Ground state of 5 particles with the logarithmic repulsion −ln r on an open cylinder

5 identical classical particles lie on the cylinder ρ = 1, 0 ≤ z ≤ 1 (ρ is the distance from the z axis). Each of the 10 pairs adds v = −ln r, with r the straight-line distance. Enclose the lowest energy E₀ over all configurations.

Bounds are rounded outwards (lower ones down, upper ones up). Gaps come from the printed bounds.

The tangent in r² at r = 1.77 gives v ≥ −0.07098 − 0.1596r² (rounded outwards). All points lie in a ball of squared radius 1.25, so Σ_pairs r² ≤ 31.25, and E₀ ≥ −5.698. A regular 5-gon at ρ = 1 has the distances 1.176, 1.902. Unrounded, they give v = −0.162, −0.643, so E₀ ≤ −4.02.

The best of 600 numerical descents (point group Cs), with its particles grouped by place on the meridian, and with distances and energies from the unrounded positions:
particles | ρ | z | azimuths φ (°) | nearest r | Σv within
2 | 1 | 0 | 150 298 | 1.437 | −0.654
3 | 1 | 1 | 0 88 224 | 1.38 to 1.57 | −1.561
Pairs between rows add −3.175. The total, verified and rounded up, gives E₀ ≤ −5.390.

Let K(x, x′) = Σ_m K_m(s, s′) cos m(φ − φ′), s being the place on the meridian. If each K_m is a positive semidefinite form in a few functions of s, then Σ_ij K, with i = j included, is a sum of squares. Subtracting it and sharing the one-body terms among the pairs gives E₀ ≥ 10 min [v − 2K(x, x′) + W(x) + W(x′)] with W = −K(x, x)/4. With functions adapted to the trial configuration above, a semidefinite program picks K at sampled positions, and the minimum is then bounded rigorously on small cells that cover all positions. Its dual, the relaxed optimum, is a pair distribution that no configuration need have. The table gives its (uncertified) particle count and mean z in zones cut midway between the rows above. Gaps are relative to 5a|v′(a)| = 5.00, with a = 1.44 the median nearest distance.
functions for m = 0, 1, … | relaxed optimum | lower bound | gap | seconds
2 1 | 2.5 at ≈0, 2.5 at 1 | −6.261 | 17% | 7.5
3 2 1 | 2.51 at ≈0, 2.49 at 1 | −5.506 | 2.3% | 7.2
4 2 2 2 1 | 2.5 at ≈0, 2.5 at 1 | −5.501 | 2.2% | 7.4
5 3 3 3 2 2 1 | 2.5 at ≈0, 2.5 at 1 | −5.493 | 2.1% | 6.0
6 5 5 4 4 4 3 2 2 1 | 2.5 at ≈0, 2.5 at 1 | −5.492 | 2.0% | 5.7

Of the best kernel's gap of 0.102 (with shares from unrounded values), 88% is the trial's Σ_ij K, led by m = 0 (47%), m = 1 (22%), m = 2 (10%) and m = 4 (6%). Passing from sampled positions to whole cells loses under 1%, and the rest is pairs above the minimum.

The number n of particles with z < 0.5 is 2 in the trial and 2.5 in the best kernel's relaxed optimum. Once n is fixed, pairs with two, one or no particles there can have separate minima. For n = 2 a new kernel gives 1 × (−0.63609) + 6 × (−0.545221) + 3 × (−0.515564) ≥ −5.455. One more kernel is made for n = 0 to 1 together and one for n = 3 to 5 together (15 s in all), and each n takes the best bound from any kernel, the earlier ones included:
n | E, at least
0 | −4.600
1 | −5.052
2 | −5.455
3 | −5.459
4 | −5.147
5 | −4.908
Bounds above −5.390 rule out all but n = 2 and 3 for a ground state. In all, −5.459 ≤ E₀ ≤ −5.390, a gap of 1.4% against the tangent's 6.2%.